Four charged spinless bosons on a sphere

Four charged spinless bosons move on a continuous sphere of radius R = 3 bohr. In units of R and ħ²/mR², and with angular momenta l, H = Σ½lᵢ² + ΣV over six pairs, with V = 3/r along the chord r. E is the lowest level of symmetry Sᵉ.

Bounds are rounded outwards (lower ones down, upper ones up); a tiny safety margin can shift even round values. Gaps come from the printed numbers.

Shells l = 0, 1, 2, 3, … have energies 0, 1, 3, 6, … This symmetry first occurs in the configuration s⁴, and has 1, 1, 1, 1, 1, 2, 2, … multiplets at kinetic energies 0, 2, 4, 5, 6, 8, 9, … So r ≤ 2 gives E ≥ 0 + 6 × 1.5 = 9.

In Legendre polynomials 1/r = ΣPₖ and r = 4/3 − (4/5)P₁ − (4/21)P₂ − … By exchange symmetry and angular momentum J, that state and the first of some other symmetries have these numbers of pairs.
pair | J | ⟨1/r⟩ = ⟨P₀⟩ + ⟨P₁⟩ + … | ⟨r⟩ | Sᵉ | P° | Dᵉ | F°
s², symmetric | 0 | 1 | 4/3 | 6 | 3 | 1 | 0
sp, symmetric | 1 | 1 + 1/3 = 4/3 | 16/15 | 0 | 3 | 4 | 3
p², symmetric | 2 | 1 + 0 + 1/25 = 26/25 | 232/175 | 0 | 0 | 1 | 3
For Sᵉ, first order is 0 + 3 × (6.0000), so E ≤ 18.001. Bazley's V ≥ Π(ΠV⁻¹Π)⁻¹Π, with Π projecting on this configuration, puts 1/⟨r⟩ for ⟨1/r⟩, giving 0 + 3 × (4.5000) ≈ 13.500, but the untouched levels start at 2, so only that much is proved.

Projecting V + c on all products under a kinetic cut leaves the others above cut − 6c. For example 1/(V + 2.9) ≈ 0.187 − 0.0607P₁ − 0.0319P₂ − 0.0194P₃ − … Against Rayleigh–Ritz there, relative to the Coulomb shift 14.5:
cut | multiplets | c | lower | upper | gap | time
4 | 2 | 0 | 4.000 | 16.036 | 83% | 9 ms
8 | 5 | 0 | 8.000 | 14.902 | 48% | 40 ms
14 | 14 | 0 | 14.000 | 14.506 | 3.5% | 0.11 s
22 | 29 | 1.2 | 14.378 | 14.476 | 0.68% | 0.34 s
32 | 59 | 2.9 | 14.397 | 14.464 | 0.46% | 5.2 s (with set-up for all rows)
At the last cut c = 0 would give 14.386. Altogether 14.397 ≤ E ≤ 14.464. In the trial state's main configurations, the projected (and trial) state has weight 0.654 (0.636) in s⁴, 0.228 (0.229) in s²p², 0.061 (0.066) in sp²d, 0.026 (0.030) in s²d² and 0.011 (0.012) in p⁴, and its pairs average P₁ ≈ −0.199 (−0.201), P₂ ≈ −0.061 (−0.065) and P₃ ≈ −0.002 (−0.004).

The same method encloses those other symmetries' lowest levels.
symmetry | first in | first order | lowest level | against E
P° | s³p | 1 + 3 × (3.0000 + 4.0000) ≈ 22.000 | [16.84, 17.00] | 2.376 to 2.603 above
Dᵉ | s²p² | 2 + 3 × (1.0000 + 5.3333 + 1.0400) ≈ 24.120 | [17.42, 17.56] | 2.956 to 3.163 above
F° | sp³ | 3 + 3 × (4.0000 + 3.1200) ≈ 24.360 | [17.944, 18.019] | 3.480 to 3.622 above